From DQ towards DQG, one inequality at a time: fluorocyclobutadiene (C₄H₃F) with C2–H2 at 2.1 Å, (6e, 6o)

The model geometry is planar Cs, with these bond lengths in Å: C1–C2 1.33; C1–C4 1.55; C2–C3 1.56; C3–C4 1.32; C4–F 1.33; C1–H1 1.07; C2–H2 1.07; C3–H3 1.07. Angles: C4–C1–C2 88°, F–C4–C1 132°, H1–C1–C2 137°, H2–C2–C1 136°, H3–C3–C2 135°. From there C2–H2 is set to 2.1 Å, the pieces moving rigidly. H is the Coulomb Hamiltonian of 6 electrons in the 6 natural orbitals of a ¹A′ CASSCF/6-31G solution, with 15 inner orbitals (14 a′, 1 a″) kept full. This finite model is defined by its integrals in double precision, and its lower bounds say nothing about the continuum.

Orbitals (Cs labels; main atomic weights):
1 (a″): π(C–C); C3 2p 31%, C4 2p 29%, C2 2p 19%
2 (a″): mixed π; C1 2p 32%, C2 2p 30%, C3 2p 21%
3 (a′): σ(C2–H2); H2 1s 49%, C2 2p 36%
4 (a′): σ*(C2–H2); H2 1s 51%, C2 2p 32%
5 (a″): mixed π; C2 2p 33%, C1 2p 29%, C4 2p 19%
6 (a″): π*(C–C); C4 2p 31%, C3 2p 30%, C1 2p 19%

The determinant Φ with occupations |222000⟩ lies at −252.1987 hartree. E is H's lowest singlet eigenvalue, in millihartree (mEh) from there, and −E will be called the correlation energy. Starting from the DQ lower bound, how much does each short violated inequality of type G buy?

Energy bounds are rounded outwards (lower ones down, upper ones up). The gaps and percentages that follow come from the printed numbers.

⟨H⟩ is linear in the one- and two-electron density matrices (the moments), so its minimum under conditions that every state obeys is a lower bound, here certified in interval arithmetic. The minimizing moments are called the optimum. With annihilators a, occupations n = a†a and their total N, ⟨B†B⟩ ≥ 0 for any linear combination B of monomials aa (D), a†a† (Q) or a†a (G). The moments are spin-invariant, and obey the sum rules ⟨X(N − 6)⟩ = ⟨XS_z⟩ = 0 for X = 1 or a†a.

Full CI (95 ¹A′ functions) gives a state Ψ with the leading weights |222000⟩ 0.739, |220200⟩ 0.111, |202020⟩ 0.048, |112011⟩ 0.039, |211110⟩ 0.014, |200220⟩ 0.0076 and occupations 1.913, 1.801, 1.722, 0.278, 0.198, 0.088. Ψ proves E ≤ −150.96 and is numerically exact, so a lower bound's gap to that is its own slack. DQ gives E ≥ −380.7, a gap of 152% of the correlation energy, and DQG gives E ≥ −158.20 (4.8%, in 0.09 s). Each step below finds a few monomials that expose a violation in the last optimum, imposes the condition on all their combinations (a small block of its matrix), and minimizes again. Progress is given as a share of the way from DQ to DQG. Moments are uncertified, and those of the DQ optimum include the occupations 1.420, 1.059, 1.034, 0.966, 0.933, 0.588.

Step 1. The optimum violates G on orbitals 2 [mixed π], 3 [σ(C2–H2)], 4 [σ*(C2–H2)] and 5 [mixed π]. Take B₁ = a†₄↑a₅↓ and B₂ = a†₃↑a₂↓.
rounded mean of | Ψ | DQ
B₁†B₁ = (1−n₄↑)n₅↓ = n₅↓ − n₄↑n₅↓ | 0.079 | 0.354
B₂†B₂ = n₂↓(1−n₃↑) = n₂↓ − n₂↓n₃↑ | 0.118 | 0.351
B₁†B₂ = a†₅↓a₄↑a†₃↑a₂↓ = a†₃↑a†₅↓a₄↑a₂↓ | −0.014 | 0.573
In the last column the cross term's size exceeds the Cauchy–Schwarz limit √(0.354×0.351) = 0.352. For B = B₁ − B₂, ⟨B†B⟩ = 0.354 + 0.351 − 2×0.573 = −0.441, against 0.225 in Ψ. Then E ≥ −378.0, up by 2.7, and 1.2% of the way.

Step 2. The optimum violates G on orbitals 2 [mixed π] and 4 [σ*(C2–H2)]. For B = a†₂↑a₄↓, B†B = (1−n₂↑)n₄↓ = n₄↓ − n₂↑n₄↓ has the mean 0.015 in Ψ, but −0.224 in that optimum. Then E ≥ −377.7, up by 0.3, and 1.3% of the way.

Step 3. The optimum violates G on orbitals 2 [mixed π], 3 [σ(C2–H2)], 4 [σ*(C2–H2)] and 5 [mixed π]. Take B₁ = a†₄↑a₂↓ and B₂ = a†₃↑a₅↓.
rounded mean of | Ψ | after step 2
B₁†B₁ = n₂↓(1−n₄↑) = n₂↓ − n₂↓n₄↑ | 0.777 | 0.049
B₂†B₂ = (1−n₃↑)n₅↓ = n₅↓ − n₃↑n₅↓ | 0.015 | 0.018
B₁†B₂ = a†₂↓a₄↑a†₃↑a₅↓ = a†₂↓a†₃↑a₅↓a₄↑ | −0.044 | 0.287
In the last column the cross term's size exceeds the Cauchy–Schwarz limit √(0.049×0.018) = 0.030. For B = B₁ − B₂, ⟨B†B⟩ = 0.049 + 0.018 − 2×0.287 = −0.507, against 0.880 in Ψ. Then E ≥ −372.7, up by 5.0, and 3.6% of the way.

Step 4. The optimum violates G on orbitals 2 [mixed π], 4 [σ*(C2–H2)] and 5 [mixed π]. Take B₁ = a†₅↑a₄↓ and B₂ = a†₂↑a₄↓.
rounded mean of | Ψ | after step 3
B₁†B₁ = n₄↓(1−n₅↑) = n₄↓ − n₄↓n₅↑ | 0.119 | 0.155
B₂†B₂ = (1−n₂↑)n₄↓ = n₄↓ − n₂↑n₄↓ | 0.015 | 0.000
B₁†B₂ = −n₄↓a†₂↑a₅↑ | 0.000 | −0.350
In the last column B₂ has a mean square of about zero, which by Cauchy–Schwarz leaves no room for such a cross term. For B = B₁ + B₂, ⟨B†B⟩ = 0.155 + 0.000 − 2×0.350 = −0.545, against 0.134 in Ψ. Then E ≥ −371.9, up by 0.8, and 4.0% of the way.

Step 5. The optimum violates G on orbitals 2 [mixed π], 3 [σ(C2–H2)] and 5 [mixed π]. Take B₁ = a†₃↑a₅↓ and B₂ = a†₃↑a₂↓.
rounded mean of | Ψ | after step 4
B₁†B₁ = (1−n₃↑)n₅↓ = n₅↓ − n₃↑n₅↓ | 0.015 | 0.103
B₂†B₂ = n₂↓(1−n₃↑) = n₂↓ − n₂↓n₃↑ | 0.118 | 0.084
B₁†B₂ = (1 − n₃↑)a†₅↓a₂↓ | 0.000 | −0.178
In the last column the cross term's size exceeds the Cauchy–Schwarz limit √(0.103×0.084) = 0.093. For B = B₁ + B₂, ⟨B†B⟩ = 0.103 + 0.084 − 2×0.178 = −0.169, against 0.133 in Ψ. Then E ≥ −370.8, up by 1.1, and 4.4% of the way.

Step 6. The optimum violates G on orbitals 1 [π(C–C)], 3 [σ(C2–H2)] and 4 [σ*(C2–H2)]. Take B₁ = a†₁↑a₄↓ and B₂ = a†₁↑a₃↓.
rounded mean of | Ψ | after step 5
B₁†B₁ = (1−n₁↑)n₄↓ = n₄↓ − n₁↑n₄↓ | 0.007 | 0.031
B₂†B₂ = (1−n₁↑)n₃↓ = n₃↓ − n₁↑n₃↓ | 0.036 | 0.028
B₁†B₂ = (1 − n₁↑)a†₄↓a₃↓ | 0.000 | −0.126
In the last column the cross term's size exceeds the Cauchy–Schwarz limit √(0.031×0.028) = 0.029. For B = B₁ + B₂, ⟨B†B⟩ = 0.031 + 0.028 − 2×0.126 = −0.193, against 0.043 in Ψ. Then E ≥ −369.5, up by 1.3, and 5.0% of the way.

Step 7. The optimum violates G on orbitals 3 [σ(C2–H2)], 4 [σ*(C2–H2)] and 6 [π*(C–C)]. Take B₁ = a†₃↑a₆↓ and B₂ = a†₄↑a₆↓.
rounded mean of | Ψ | after step 6
B₁†B₁ = (1−n₃↑)n₆↓ = n₆↓ − n₃↑n₆↓ | 0.007 | 0.066
B₂†B₂ = (1−n₄↑)n₆↓ = n₆↓ − n₄↑n₆↓ | 0.036 | 0.016
B₁†B₂ = −n₆↓a†₄↑a₃↑ | 0.000 | −0.138
In the last column the cross term's size exceeds the Cauchy–Schwarz limit √(0.066×0.016) = 0.032. For B = B₁ + B₂, ⟨B†B⟩ = 0.066 + 0.016 − 2×0.138 = −0.194, against 0.043 in Ψ. Then E ≥ −368.0, up by 1.5, and 5.7% of the way.

Step 8. The optimum violates G on orbitals 1 [π(C–C)], 2 [mixed π], 3 [σ(C2–H2)], 4 [σ*(C2–H2)] and 5 [mixed π]. Take B₁ = a†₅↑a₃↓, B₂ = a†₂↑a₄↓ and B₃ = a†₁↑a₄↓.
rounded mean of | Ψ | after step 7
B₁†B₁ = n₃↓(1−n₅↑) = n₃↓ − n₃↓n₅↑ | 0.777 | 0.282
B₂†B₂ = (1−n₂↑)n₄↓ = n₄↓ − n₂↑n₄↓ | 0.015 | 0.109
B₃†B₃ = (1−n₁↑)n₄↓ = n₄↓ − n₁↑n₄↓ | 0.007 | 0.047
B₁†B₂ = a†₃↓a₅↑a†₂↑a₄↓ = a†₂↑a†₃↓a₅↑a₄↓ | −0.044 | 0.178
B₁†B₃ = a†₃↓a₅↑a†₁↑a₄↓ = a†₁↑a†₃↓a₅↑a₄↓ | 0.020 | 0.163
B₂†B₃ = −n₄↓a†₁↑a₂↑ | −0.001 | −0.064
For B = B₁ − B₂ − B₃, the last column gives ⟨B†B⟩ = 0.282 + 0.109 + 0.047 − 2×0.178 − 2×0.163 − 2×0.064 = −0.372, against 0.845 in Ψ. Then E ≥ −366.8, up by 1.2, and 6.2% of the way.

Step 9. The optimum violates G on orbitals 2 [mixed π], 3 [σ(C2–H2)], 4 [σ*(C2–H2)] and 5 [mixed π]. Take B₁ = a†₃↑a₅↓, B₂ = a†₄↑a₅↓ and B₃ = a†₃↑a₂↓.
rounded mean of | Ψ | after step 8
B₁†B₁ = (1−n₃↑)n₅↓ = n₅↓ − n₃↑n₅↓ | 0.015 | 0.118
B₂†B₂ = (1−n₄↑)n₅↓ = n₅↓ − n₄↑n₅↓ | 0.079 | 0.108
B₃†B₃ = n₂↓(1−n₃↑) = n₂↓ − n₂↓n₃↑ | 0.118 | 0.106
B₁†B₂ = −n₅↓a†₄↑a₃↑ | 0.000 | 0.115
B₁†B₃ = (1 − n₃↑)a†₅↓a₂↓ | 0.000 | −0.112
B₂†B₃ = a†₅↓a₄↑a†₃↑a₂↓ = a†₃↑a†₅↓a₄↑a₂↓ | −0.014 | 0.107
For B = B₁ − B₂ + B₃, the last column gives ⟨B†B⟩ = 0.118 + 0.108 + 0.106 − 2×0.115 − 2×0.112 − 2×0.107 = −0.336, against 0.240 in Ψ. Then E ≥ −364.9, up by 1.9, and 7.1% of the way.

Step 10. The optimum violates G on orbitals 1 [π(C–C)], 4 [σ*(C2–H2)] and 5 [mixed π]. Take B₁ = a†₅↑a₄↓ and B₂ = a†₁↑a₄↓.
rounded mean of | Ψ | after step 9
B₁†B₁ = n₄↓(1−n₅↑) = n₄↓ − n₄↓n₅↑ | 0.119 | 0.120
B₂†B₂ = (1−n₁↑)n₄↓ = n₄↓ − n₁↑n₄↓ | 0.007 | 0.044
B₁†B₂ = −n₄↓a†₁↑a₅↑ | 0.000 | 0.144
In the last column the cross term's size exceeds the Cauchy–Schwarz limit √(0.120×0.044) = 0.073. For B = B₁ − B₂, ⟨B†B⟩ = 0.120 + 0.044 − 2×0.144 = −0.124, against 0.126 in Ψ. Then E ≥ −364.5, up by 0.4, and 7.3% of the way.

Some later steps, taken in the same way:
step | type | the block's lowest eigenvalue | E ≥ | of the way | gap over −E
15 | G | −0.046 | −356.7 | 11% | 136%
20 | G | −0.020 | −353.8 | 12% | 134%
30 | G | −0.0060 | −352.3 | 13% | 133%
36 | G | −0.00069 | −352.2 | 13% | 133%

At step 10, withdrawing the block of step 1, 2, 3, 4, 5, 6, 7, 8, 9 or 10 would cost under 0.1, under 0.1, under 0.1, 6.2, under 0.1, 1.1, 2.7, 2.0, 2.3 or 0.4 mEh. After step 36 the search finds nothing more to add. After step 36, the whole matrix still has an eigenvalue of −1.3 in G.